Bounds on the spread of a π₁ hole in 4-fluorophenol

4-Fluorophenol, C₆H₅FO, is the planar ring C(OH)–CH–CH–C(F)–CH–CH, numbered 1 to 6 in that order, with O7 on C1 and F8 on C4. The ring atoms lie on a circle in the yz plane, with z pointing from its centre to C1 and numbers increasing from +z towards +y, and outside bonds are radial (120° angles within substituents, O–H turned towards the next ring atom). It has C1–C2 = 1.41, C2–C3 = 1.40, C3–C4 = 1.39, C4–C5 = 1.39, C5–C6 = 1.40, C6–C1 = 1.40, C1–O7 = 1.35, C4–F8 = 1.34, O–H = 0.97 and C–H = 1.09 Å. Ĥ is the Coulomb Hamiltonian of 10 π electrons (48 more are frozen) in 8 orbitals: π₁² π₂² π₃² π₄² π₅² of Hartree–Fock (RHF) in cc-pVDZ, and the 3 virtual π combinations closest to the STO-3G space. Its rounded integrals define a finite-basis problem, not the continuum one. Energies are in eV, with totals counted from E(RHF) = −404.436 Eh. The Fock levels are π₁ −18.69 (84% on F8), π₂ −16.16 (64% on O7), π₃ −13.15, π₄ −9.60, π₅ −8.50 (26% on C4), π₆ 6.00 (27% each on C2 and C5), π₇ 6.49 (34% on C1) and π₈ 12.33. Percentages are uncertified weights of orbitals on atoms and, below, of vectors in excitations i → a of the RHF determinant (only the largest are listed).

ψ is the lowest of 1176 ¹A′ states (in Cs). An electron is suddenly removed from π₁. Bound the probability F(t) that the ion is left less than t above ψ, from k Lanczos steps on the normalized hole state. Their diagonal and off-diagonal elements a_k and b_k are fixed by its first 2k energy moments (ψ comes from an untimed, verified diagonalization). Bounds are rounded outwards. Widths are taken from the printed bounds; other table entries, intermediate steps and diagnostics use unrounded values.

The π₁ spin orbital has occupation 0.9987, and its hole spreads over 2352 ²A″ states with mean a₁ = 18.712, against Koopmans' 18.69. The variance, b₁² = 3.782², is 36% π₁ π₅ → π₇, 13% π₁ π₃ → π₇ and 12% π₁² → π₇. By Cantelli, F(15) ≤ 3.782²/(3.782² + 3.712²) ≈ 0.510 and F(27) ≥ 8.288²/(3.782² + 8.288²) ≈ 0.827.

With a₂ = 38.653 and b₂ = 11.612, the orthonormal polynomials at t = 21 are p₁ = 2.288/3.782 = 0.6050 and p₂ = (−17.653×0.6050 − 3.782)/11.612 = −1.2454. So a line at 21 can hold at most 1/(1 + 0.6050² + 1.2454²) ≈ 0.343. It does so when the Lanczos matrix is extended to 3×3 with the diagonal element 21 − 11.612×0.6050/(−1.2454) ≈ 26.6, which gives the rounded weights 0.6434 at 16.9, 0.3427 at 21 and 0.0139 at 46.1. By the Chebyshev–Markov–Stieltjes inequalities, its weight below t, without and with that line, encloses the true one: F(21) is in [0.643, 0.987]. No gap is needed.

The chain goes on with (a, b) = (41.9, 9.1), (41.6, 19.9), …, and 32 steps take 220 ms. The table bounds F(t), and its last row the most that any cell of a fine partition of the energy axis can hold:
t | k = 1 | k = 2 | k = 4 | k = 8 | k = 16 | k = 32
15 | [0, 0.510] | [0, 0.211] | [0, 0.028] | [0, 0.018] | [0, 0.007] | [0, 0.004]
17 | [0, 0.831] | [0, 0.679] | [0, 0.354] | [0, 0.272] | [0, 0.210] | [0.003, 0.084]
18 | [0, 0.966] | [0, 0.966] | [0.068, 0.939] | [0.125, 0.931] | [0.199, 0.921] | [0.368, 0.865]
19 | [0.005, 1] | [0.158, 0.984] | [0.639, 0.945] | [0.724, 0.937] | [0.776, 0.932] | [0.843, 0.928]
20 | [0.103, 1] | [0.452, 0.986] | [0.797, 0.949] | [0.840, 0.940] | [0.877, 0.934] | [0.911, 0.930]
21 | [0.267, 1] | [0.643, 0.987] | [0.850, 0.953] | [0.877, 0.944] | [0.906, 0.936] | [0.922, 0.931]
23 | [0.562, 1] | [0.813, 0.989] | [0.889, 0.964] | [0.903, 0.954] | [0.923, 0.940] | [0.927, 0.935]
27 | [0.827, 1] | [0.909, 0.993] | [0.916, 0.989] | [0.927, 0.978] | [0.932, 0.971] | [0.937, 0.963]
any one line | ≤ 1 | ≤ 0.98 | ≤ 0.94 | ≤ 0.92 | ≤ 0.87 | ≤ 0.67

Diagonalization (uncertified) finds the main lines 0.022 at 16.77 (42% π₄ π₅ → π₆), 0.59 at 17.53 (55% π₁ hole), 0.17 at 18.29 (16% π₄ π₅ → π₆) and 0.13 at 18.47 (24% π₃ π₅ → π₇). The widest interval left, at t = 18, is 0.29 eV from the line at 18.29. By k = 32, at least 33% of the π₁ hole is provably outside its strongest line.

For each hole, the same bounds on F at a window's two ends bound the weight in it:
hole | occupation | a₁ | b₁ | k | heaviest Ritz line | window | weight in it
π₁ | 0.999 | 18.71 | 3.78 | 32 | 0.631 at 17.52 | 16 to 20 | [0.903, 0.928]
π₂ | 0.996 | 16.17 | 3.66 | 32 | 0.791 at 14.87 | 13 to 17 | [0.810, 0.867]
π₃ | 0.986 | 13.41 | 3.23 | 32 | 0.784 at 12.02 | 10 to 14 | [0.783, 0.785]
π₄ | 0.962 | 10.32 | 3.02 | 32 | 0.933 at 9.55 | 8 to 12 | [0.932, 0.934]
π₅ | 0.963 | 9.17 | 3.18 | 32 | 0.953 at 8.52 | 7 to 11 | [0.953, 0.954]